A one-dimensional cluster A₂B with contact forces

The real line holds two bosons A of mass 5 and one particle B of mass 2. H = Σpᵢ²/2mᵢ + Σgᵢⱼδ(xᵢ − xⱼ) over three pairs (ħ = 1), where g(AA) = −1 and g(AB) = −2. Is A₂B stable, and where is the bottom E of its spectrum?

Decimal bounds, including those on the margin of stability, are rounded outwards (lower ones down, upper ones up). Percentages come from the printed bounds.

A pair of reduced mass μ has the cusp exp(−κ|x|), with κ = −μg: κ(AA) = 1 × 5/2 = 5/2 and κ(AB) = 2 × 10/7 = 20/7. So A₂ is bound at −½ × 5/2 × 1 = −5/4 and AB is bound at −½ × 20/7 × 2 = −20/7.

Hall–Post: the internal kinetic energy is the sum of the pairs' relative ones with weights (mᵢ + mⱼ)/12, and each weight divides that pair's energy. That gives E ≥ −(5/4)/(5/6) − 2 × (20/7)/(7/12) = −1107/98 ≥ −11.2960.

Barta: E is at least the least Hψ/ψ of any positive ψ. The product ψ of the three cusps cancels every δ, and decays in each gap at the rate a = Σκ of the pairs spanning it. With vᵢ = −∂ᵢ ln ψ/mᵢ, the two orderings up to reflection have
ordering | a | v | Hψ/ψ = −Σ½mv² | probability
AAB | 75/14, 40/7 | −15/14, −1/14, 20/7 | −1125/392 − 5/392 − 400/49 = −2165/196 | 15/23
ABA | 75/14, 75/14 | −15/14, 0, 15/14 | −1125/392 − 1125/392 = −1125/196 | 8/23
The least value, in AAB, proves E ≥ −2165/196 ≥ −11.0460. The probabilities go as 1/Πa, halved for ABA with no separate mirror image, and averaging gives E ≤ −5925/644 ≤ −9.2003.

The v need not be a gradient. Squaring ∂ᵢ + mᵢvᵢ proves E ≥ −max Σ½mv² whenever the separation speeds of two neighbours, before and after their exchange, add up to at least −2g: 2 for AA and 4 for AB. The optimum rounds to this, with v reversed and negated in mirror images.
ordering | v | Σ½mv²
AAB | −1.02, −0.02, 2.61 | 9.4141
ABA | −1.37, 0, 1.37 | 9.3845
In AAB, for instance, AA has 2 × 1 = 2 and AB has 2.63 + 1.37 = 4 with ABA. Hence E ≥ −9.4141.

For an upper bound, let the rate in a gap depend freely on the two groups that it separates: a = 5.7 for A–AB and 5.4 for B–A₂.
ordering | probability | v | Σ½mv² | contacts Σga
AAB | 0.6786 | −1.14, 0.06, 2.7 | 10.55 | −5.7 − 10.8 = −16.5
ABA | 0.3214 | −1.14, 0, 1.14 | 6.498 | −11.4 − 11.4 = −22.8
The unrounded entries give E ≤ −9.2787, and sums of 3, 8 and 24 such functions, with identical particles told apart and then symmetrized, give −9.3054, −9.3167 and −9.3183 (0.54 s).

Against E ≤ −9.3183, relative gaps are 21% for Hall–Post, 19% for Barta and 0.94% for the unrounded v, whose bound is −9.4060 (6 ms). Uncertified, the optimum's multipliers (and the trial state) give probability 0.725 (0.695) to AAB and 0.275 (0.305) to ABA, while ⟨δ⟩ is 3.70 (3.85) for AA and 3.78 (3.70) for AB.

Thresholds are −20/7 for A + AB and −5/4 for B + A₂. So A₂B is stable, by at least 6.4611 and at most 6.5489, against A + AB.